Two strictly correlated electrons in a nanocrystal of 9 cubes

In continuous space, the density ρ is constant on unit cubes, listed with their lowest corners: A (0,2,0) 0.6, B (1,2,0) 0.35, C (1,2,1) 0.25, D (1,0,2) 0.15, E (2,1,2) 0.15, F (1,2,2) 0.2, G (1,1,3) 0.1, H (1,2,3) 0.1, J (2,2,3) 0.1. Pairs at distance d repel with w = 1/d. V is the least mean repulsion of any plan, a joint distribution of the 2 positions with density ρ.

Bounds on V are rounded outwards (lower ones down, upper ones up). Gaps come from the printed numbers.

With ∫rρ = (2.65, 4.45, 3.15) and ∫r²ρ = 23.00, the mean d² of a pair is at most about 2(23.00 − 36.75/2) = 9.25, which would need a fixed centre of mass. As w is falling and convex in d², V ≥ 0.328.

A plan on cell centres becomes a continuous one, with the same distances, when all particles slide together across their cells. This one gives V ≤ 0.434:
probability | cells | d² | repulsion, rounded
0.2 | AC | 2 | 0.707
0.15 | AE | 9 | 0.333
0.2 | AF | 5 | 0.447
0.05 | AJ | 13 | 0.277
0.1 | BD | 8 | 0.354
0.1 | BG | 10 | 0.316
0.1 | BH | 9 | 0.333
0.05 | BJ | 10 | 0.316
0.05 | CD | 5 | 0.447

For a lower bound, take any plan and round each coordinate up or down at random, independently and without bias, to a mesh of spacing h. That adds a variance of h²/6 on average, so if w″ ≤ κ the repulsion rises by at most κh²/6 for each pair and axis, or κh²/2 in all. Lowering 1/d to (3c² − d²)/(2c³) for d < c makes κ = 2/c³. Whatever the plan, each cell's weight goes equally to its corners, giving node occupations m. So for any potential u on the nodes, the rounded plan costs at least the mesh bound, Σmu + min(repulsion − Σu), minimized over all their configurations. For h = 1 and c = 2.8, with an optimal u rounded:
y = 2, z = 0, x = 0, 1, 2: m = 0.075, 0.11875, 0.04375; u = 0.153, 0.192, 0.177
y = 3, z = 0, x = 0, 1, 2: m = 0.075, 0.11875, 0.04375; u = 0.133, 0.177, 0.155
y = 2, z = 1, x = 0, 1, 2: m = 0.075, 0.15, 0.075; u = 0.2, 0.268, 0.246
y = 3, z = 1, x = 0, 1, 2: m = 0.075, 0.15, 0.075; u = 0.177, 0.243, 0.223
y = 0, z = 2, x = 1, 2: m = 0.01875, 0.01875; u = 0.074, 0.06
y = 1, z = 2, x = 1, 2, 3: m = 0.01875, 0.0375, 0.01875; u = 0.177, 0.157, 0.091
y = 2, z = 2, x = 1, 2, 3: m = 0.05625, 0.075, 0.01875; u = 0.246, 0.202, 0.117
y = 3, z = 2, x = 1, 2: m = 0.05625, 0.05625; u = 0.223, 0.182
y = 0, z = 3, x = 1, 2: m = 0.01875, 0.01875; u = 0.035, 0.025
y = 1, z = 3, x = 1, 2, 3: m = 0.03125, 0.05, 0.01875; u = 0.102, 0.091, 0.047
y = 2, z = 3, x = 1, 2, 3: m = 0.05, 0.08125, 0.03125; u = 0.14, 0.126, 0.078
y = 3, z = 3, x = 1, 2, 3: m = 0.0375, 0.05, 0.0125; u = 0.126, 0.111, 0.066
y = 1, z = 4, x = 1, 2: m = 0.0125, 0.0125; u = 0.035, 0.025
y = 2, z = 4, x = 1, 2, 3: m = 0.025, 0.0375, 0.0125; u = 0.059, 0.049, 0.01
y = 3, z = 4, x = 1, 2, 3: m = 0.0125, 0.025, 0.0125; u = 0.049, 0.034, 0
Rounded down, Σmu is 0.3334 and the minimum is −0.0020, with particles at (2, 3, 0) and (1, 2, 2).

Finer meshes, with upper bounds from sliding plans across cells of side h (the best of which stands for V in gap/V), give
h | nodes | c | mesh bound | κh²/2, rounded up | V ≥ | V ≤ | gap/V | time
1 | 41 | 2.8 | 0.331 | 0.046 | 0.285 | 0.434 | 40% | 0.02 s
1/2 | 177 | 2.4 | 0.358 | 0.019 | 0.339 | 0.387 | 13% | 0.05 s
1/3 | 463 | 2.2 | 0.3661 | 0.0105 | 0.3556 | 0.3785 | 6.1% | 0.3 s
1/4 | 953 | 2.2 | 0.3680 | 0.0059 | 0.3621 | 0.3758 | 3.6% | 1 s

Averages over the finest plan (uncertified):
one electron in | its partner's position | distance
A, around (0.5, 2.5, 0.5) | (2.0, 2.1, 2.3) | 2.7
B, around (1.5, 2.5, 0.5) | (1.3, 1.9, 2.8) | 2.8
C, around (1.5, 2.5, 1.5) | (0.8, 2.0, 1.1) | 2.3
D, around (1.5, 0.5, 2.5) | (1.3, 2.8, 0.8) | 3.0
E, around (2.5, 1.5, 2.5) | (0.5, 2.7, 0.7) | 3.0
F, around (1.5, 2.5, 2.5) | (0.9, 2.4, 0.2) | 2.5
G, around (1.5, 1.5, 3.5) | (1.3, 2.6, 0.6) | 3.1
H, around (1.5, 2.5, 3.5) | (1.3, 2.3, 0.5) | 3.1
J, around (2.5, 2.5, 3.5) | (0.8, 2.2, 0.8) | 3.2